Weighted cluster bounds for the spinless t–V model on the simple hexagonal lattice at n = 3/8

Spinless fermions move on an infinite three-dimensional lattice. The bond vectors, in the lattice basis, are of two types:
  α: (1,0,0), (0,1,0), (1,1,0), with t = 1, V = 1.5
  β (between layers): (0,0,1), with t = 0.5, V = 0.75
Each site has eight bonds.

  H = Σ_bonds [−t T_ij + V n_i n_j],

with T_ij = c†_i c_j + h.c. and n_i = c†_i c_i. There are n = 3/8 fermions per site, and e is the ground-state energy per site. How well do clusters of 2 to 14 sites bound e from below?

Bounds are rounded outwards (lower ones down, upper ones up). Unless stated otherwise, gaps and percentages come from the printed numbers.

Single bonds. Sharing each site's terms equally among its bonds writes H − μ Σ n_i, with μ = −4, as a sum of two-site operators h.
  α, 3 per cell: h = −T_12 + 1.5 n_1 n_2 + 0.5(n_1 + n_2). With N = 0 to 2 fermions the lowest levels are 0, −0.5 and 2.5.
  β, 1 per cell: h = −0.5 T_12 + 0.75 n_1 n_2 + 0.5(n_1 + n_2). The levels are 0, 0 and 1.75.
A cell has ⟨Σ n_i⟩ = 0.375, so e ≥ 3 × (−0.5) + 0 − 4 × 0.375 = −3.0000.

Upper bounds come from trial states. Uncorrelated sites, filled at random, have energy 189/256. A Hartree–Fock state with about equal densities on all sites gives e ≤ −0.4442. Separate rods holding 7/12 of the bonds, in matrix-product states of bond dimension 50, give e ≤ −0.3193. A gap is the distance from a lower bound to −0.4442, relative to the energy 189/256 + 0.4442 ≈ 1.1825 gained over the uncorrelated sites.

Anderson's clusters. Averaging a ground state over the lattice's symmetries keeps its energy and gives equivalent terms equal means. So if a cluster operator h has the same total coefficient, for each type of term, as one cell of H − μ Σ n_i, then e − 0.375μ = ⟨h⟩, which is at least the lowest level λ of h over all sectors of particle number. Each bound has its own best μ, and a cluster's means refer to a mixture of the lowest states of h with the right density. The table gives the lower bound on e when each total is shared equally, and when the shares are optimized. Sites are named by position, so 100 is the site at (1,0,0).
row | sites | shape | bonds | largest sector | equal weights | optimized | gap | seconds
(a) | 000 001 010 | path | 1α 1β | 3 | −2.9948 | −2.4907 | 173% | <0.1
(b) | 000 001 010 110 | triangle, one dangling site | 3α 1β | 6 | −1.9556 | −1.7463 | 110% | <0.1
(c) | 000 001 010 100 110 | two triangles, one dangling site | 5α 1β | 10 | −1.4979 | −1.2360 | 67% | <0.1
(d) | 000 001 010 011 110 111 | two triangles, three 4-rings | 6α 3β | 20 | −1.6302 | −1.6302 | 100% | <0.1
(e) | 001 010 011 021 111 121 | three triangles, one dangling site | 7α 1β | 20 | −1.3082 | −1.0622 | 52% | 0.1
(f) | 000 001 010 011 100 110 111 | three triangles, three 4-rings | 8α 3β | 35 | −1.4548 | −1.1399 | 59% | 0.2
(g) | 001 011 101 110 111 121 211 | four triangles, one dangling site | 9α 1β | 35 | −1.2825 | −0.9201 | 40% | 0.2
(h) | 001 011 101 110 111 121 211 221 | six triangles, one dangling site | 12α 1β | 70 | −1.1093 | −0.7985 | 30% | 0.2
(i) | 001 011 021 101 110 111 121 211 221 | seven triangles, one dangling site | 14α 1β | 126 | −1.2031 | −0.7953 | 30% | 0.5
(j) | 001 011 101 110 111 112 121 211 221 | six triangles, two dangling sites | 12α 2β | 126 | −1.0435 | −0.7491 | 26% | 0.2
(k) | 000 001 010 011 020 021 110 111 120 121 | six triangles, seven 4-rings | 14α 5β | 252 | −1.1842 | −0.9985 | 47% | 0.4
(l) | 001 011 021 101 110 111 112 121 211 221 | seven triangles, two dangling sites | 14α 2β | 252 | −1.1271 | −0.7452 | 25% | 0.7
(m) | 000 001 010 011 100 101 110 111 120 121 210 220 | nine triangles, seven 4-rings | 19α 5β | 924 | −1.0702 | −0.7819 | 29% | 4
(n) | 001 011 021 101 110 111 112 121 131 211 221 231 | ten triangles, two dangling sites | 19α 2β | 924 | −1.1200 | −0.7344 | 25% | 4
(o) | 001 011 021 031 101 111 120 121 131 211 221 231 321 331 | 14 triangles, one dangling site | 26α 1β | 3432 | −1.2565 | −0.7830 | 29% | 14
(p) | 001 011 021 101 110 111 112 120 121 122 131 211 221 231 | ten triangles, two 4-rings | 21α 4β | 3432 | −1.1815 | −0.7151 | 23% | 6
With equal weights (d), (f), (i), (k), (l), (m), (n), (o) and (p) each lose to some smaller cluster. Optimized, (g) with 7 sites beats every equal-weight row. At equal size, optimized (e) beats (d), (g) beats (f), (j) beats (i), (l) beats (k), (n) beats (m) and (p) beats (o) despite having fewer bonds.

Number the sites as listed, from 1. Row (a) has bonds α 13, β 12. Its optimized weights, at μ = −3.68, round to
  h = −3 T_13 − 0.5 T_12 + 4.5 n_1 n_3 + 0.75 n_1 n_2 + 2.23 n_1 − 0.54 n_2 + 1.99 n_3.
With 0, 1, 2, … fermions the lowest levels are about 0.00, −1.111, −1.110, 8.93. The proved minimum gives e ≥ −1.1107 − 3.68 × 0.375 = −2.4907.

Row (c) has bonds α 13 14 15 35 45, β 12. Its optimized weights, at μ = 3.52, round to
  h = −1.58(T_13 + T_14)/2 − 0.41 T_15 − 1.01(T_35 + T_45)/2 − 0.5 T_12 + 1.95(n_1 n_3 + n_1 n_4)/2 + 1.72 n_1 n_5 + 0.83(n_3 n_5 + n_4 n_5)/2 + 0.75 n_1 n_2 − 1.31 n_1 − 0.09 n_2 − 0.97(n_3 + n_4)/2 − 1.15 n_5.
The levels are about 0.00, −2.558, −2.556, −2.553, −1.92, 1.73. The proved minimum gives e ≥ −2.5577 + 3.52 × 0.375 = −1.2377. A separate certificate, not shown, has less rounded coefficients, and its own minimum over all particle numbers gives −1.2360.

Row (e) has bonds α 13 15 34 35 36 46 56, β 23. Its optimized weights, at μ = 2.91, round to
  h = −1.33(T_13 + T_34)/2 − 0.28(T_15 + T_46)/2 − 1.14(T_35 + T_36)/2 − 0.25 T_56 − 0.5 T_23 + 1.47(n_1 n_3 + n_3 n_4)/2 + 0.47(n_1 n_5 + n_4 n_6)/2 + 2.22(n_3 n_5 + n_3 n_6)/2 + 0.34 n_5 n_6 + 0.75 n_2 n_3 − 0.54(n_1 + n_4)/2 − 0.16 n_2 − 0.96 n_3 − 1.25(n_5 + n_6)/2.
The levels are about 0.00, −2.157, −2.156, −2.152, −2.07, −1.66, 2.34. The proved minimum gives e ≥ −2.1572 + 2.91 × 0.375 ≥ −1.0660. A separate certificate with less rounded coefficients gives −1.0622.

Row (j) has bonds α 12 13 15 25 27 35 38 57 58 59 79 89, β 45 56. In its certificate, at μ = 3, h is the sum over rows of the coefficient times the average of the operators.
operators | equal share | mean at equal shares (uncertified) | optimized coefficient, rounded
T_ij on α bonds, total −3:
  T_12, T_13, T_27, T_38, T_79, T_89 | 1/2 | 0.51 | −0.12
  T_15, T_25, T_35, T_57, T_58, T_59 | 1/2 | 0.25 | −2.88
n_i n_j on α bonds, total 4.5:
  n_1 n_2, n_1 n_3, n_2 n_7, n_3 n_8, n_7 n_9, n_8 n_9 | 1/2 | 0.05 | 0.71
  n_1 n_5, n_2 n_5, n_3 n_5, n_5 n_7, n_5 n_8, n_5 n_9 | 1/2 | 0.05 | 3.79
n_i, total −3:
  n_1, n_2, n_3, n_7, n_8, n_9 | 2/3 | 0.38 | −1.89
  n_4, n_6 | 2/9 | 0.46 | −0.22
  n_5 | 1/9 | 0.18 | −0.89
The terms that leave no choice add −0.5(T_45 + T_56)/2 + 0.75(n_4 n_5 + n_5 n_6)/2.
The levels are about 0.00, −1.872, −1.853, −1.873, −1.868, −1.876, −1.876, −1.850, −1.82, 2.25. The proved minimum gives e ≥ −1.8763 + 3 × 0.375 = −0.7513. A separate certificate with less rounded coefficients gives −0.7491. Equal weights let ⟨n_4⟩ exceed ⟨n_5⟩ by 0.28, and the optimum brings both to about 0.38.

Reweighting (j) gains 0.2944, or 49% of its gap at equal weights. By the unrounded bounds of separate runs, reweighting only T_ij gives 49% of that gain, only n_i gives 28% and only n_i n_j gives under 1%. Reweighting all but T_ij gives 43%, all but n_i gives 63% and all but n_i n_j gives 71%.

The gap 0.3049 of (j) splits among the terms of H by the difference of their uncertified means:
term | coefficient per site | mean in the bound | in the best trial state | part of the gap
T_ij on α bonds | −3 | 0.362 | 0.337 | 0.075
T_ij on β bonds | −0.5 | 0.169 | 0.085 | 0.042
n_i n_j on α bonds | 4.5 | 0.080 | 0.112 | 0.144
n_i n_j on β bonds | 0.75 | 0.080 | 0.139 | 0.044

Result: −0.7151 ≤ e ≤ −0.4442, a gap of 23%. The lower bound comes from row (p), by a separate certificate that is not shown.